The bottom of a frustrated band on an infinite decorated chain of four sites per cell

The operator cᵢ† puts a particle on site i. H is the sum of h over all shifts of the site numbers by multiples of 4. Enclose the lowest one-particle energy E₀ for
  (a) h = (−2c₁†c₃ − 2c₁†c₅ + c₂†c₃ + c₂†c₄ + c₄†c₅ + c₄†c₇ + h.c.) − c₂†c₂ + 2c₄†c₄
  (b) h = (−c₁†c₃ − c₁†c₅ + c₂†c₃ − 2c₂†c₄ − 2c₄†c₅ + c₄†c₇ + h.c.) + c₁†c₁ + 2c₂†c₂ + 2c₃†c₃ + 2c₄†c₄
  (c) h = (2c₁†c₃ − c₁†c₅ − c₂†c₃ − c₂†c₄ − 2c₄†c₅ − 2c₄†c₇ + h.c.) + 2c₁†c₁ − c₂†c₂ − c₃†c₃ + c₄†c₄
  (d) h = (c₁†c₃ − c₁†c₅ − c₂†c₃ + 2c₂†c₄ + c₄†c₅ − c₄†c₇ + h.c.) − c₁†c₁ + 2c₂†c₂ + 2c₃†c₃ − c₄†c₄

Bounds are rounded outwards (lower ones down, upper ones up). Percentages come from the rounded numbers as printed.

(a) For amplitudes that gain a phase z = exp(ik) per cell, H becomes
  [−2z − 2z⁻¹, 0, −2, z⁻¹]
  [0, −1, 1, 1]
  [−2, 1, 0, z⁻¹]
  [z, 1, z, 2]
Making every hopping negative can only lower E₀, as replacing ψ by |ψ| shows. The least ratio Hψ/ψ of any positive ψ is then a lower bound (Barta). With all hoppings negative and z = 1, (4, 1, 2, 1) goes to (−21, −4, −10, −5), so E₀ ≥ −21/4 = −5.25.

With the true signs, and x = cos k in [−1, 1], the leading minors of H + 5.1 are
  −4x + 5.1 ≥ 1.1, least at x = 1
  −16.4x + 20.91 ≥ 4.51, least at x = 1
  −79.64x + 85.141 ≥ 5.501, least at x = 1
  −8x² − 514.444x + 525.2711 ≥ 2.8271, least at x = 1
The last is never negative and the others are positive, so by Sylvester's criterion E₀ ≥ −5.1. But det(H + 5) = −8x² − 482x + 477 is −13 at x = 1, so a level lies below −5.

Hence −5.1 ≤ E₀ ≤ −5, a gap of 1.9% of the upper bound's depth below the spectrum's mean (at 1/4). Numerically (uncertified) E₀ ≈ −5.0830, so the upper bound has 83% of the slack.

(b) Now H(z) is
  [1 − z − z⁻¹, 0, −1, −2z⁻¹]
  [0, 2, 1, −2]
  [−1, 1, 2, z⁻¹]
  [−2z, −2, z, 2]
With all hoppings negative and z = 1, (4, 2, 2, 3) goes to (−12, −4, −5, −8), so E₀ ≥ −3.

With the true signs, the leading minors of H + 2.3 are
  −2x + 3.3 ≥ 1.3, least at x = 1
  −8.6x + 14.19 ≥ 5.59, least at x = 1
  −34.98x + 53.417 ≥ 18.437, least at x = 1
  8x² − 112.614x + 109.9831 ≥ 5.3691, least at x = 1
So E₀ ≥ −2.3. But det(H + 2.2) = 8x² − 102.576x + 93.0416 is −1.5344 at x = 1, so a level lies below −2.2.

Hence −2.3 ≤ E₀ ≤ −2.2, a gap of 2.5% of the upper bound's depth below the spectrum's mean (at 7/4). Numerically E₀ ≈ −2.2238, so the lower bound has 76% of the slack.

(c) Now H(z) is
  [2 − z − z⁻¹, 0, 2, −2z⁻¹]
  [0, −1, −1, −1]
  [2, −1, −1, −2z⁻¹]
  [−2z, −1, −2z, 1]
With all hoppings negative and z = 1, (3, 2, 4, 3) goes to (−14, −9, −18, −13), so E₀ ≥ −14/3 ≥ −4.67.

With the true signs, the leading minors of H + 3.3 are
  −2x + 5.3 ≥ 3.3, least at x = 1
  −4.6x + 12.19 ≥ 7.59, least at x = 1
  −8.58x + 13.537 ≥ 4.957, least at x = 1
  8x² − 27.094x + 20.8991 ≥ 1.8051, least at x = 1
So E₀ ≥ −3.3. But det(H + 3.2) = 8x² − 23.056x + 13.5456 is −1.5104 at x = 1, so a level lies below −3.2.

Hence −3.3 ≤ E₀ ≤ −3.2, a gap of 2.9% of the upper bound's depth below the spectrum's mean (at 1/4). Numerically E₀ ≈ −3.2485, so the lower bound has 52% of the slack.

(d) Now H(z) is
  [−1 − z − z⁻¹, 0, 1, z⁻¹]
  [0, 2, −1, 2]
  [1, −1, 2, −z⁻¹]
  [z, 2, −z, −1]
With all hoppings negative and z = 1, (3, 1, 1, 2) goes to (−12, −3, −4, −8), so E₀ ≥ −4.

With the true signs, the leading minors of H + 3.8 are
  −2x + 2.8 ≥ 0.8, least at x = 1
  −11.6x + 16.24 ≥ 4.64, least at x = 1
  −65.28x + 85.592 ≥ 20.312, least at x = 1
  −8x² − 109.584x + 118.2176 ≥ 0.6336, least at x = 1
So E₀ ≥ −3.8. But det(H + 3.7) = −8x² − 98.246x + 98.3321 is −7.9139 at x = 1, so a level lies below −3.7.

Hence −3.8 ≤ E₀ ≤ −3.7, a gap of 2.4% of the upper bound's depth below the spectrum's mean (at 1/2). Numerically E₀ ≈ −3.7931, so the upper bound has 93% of the slack.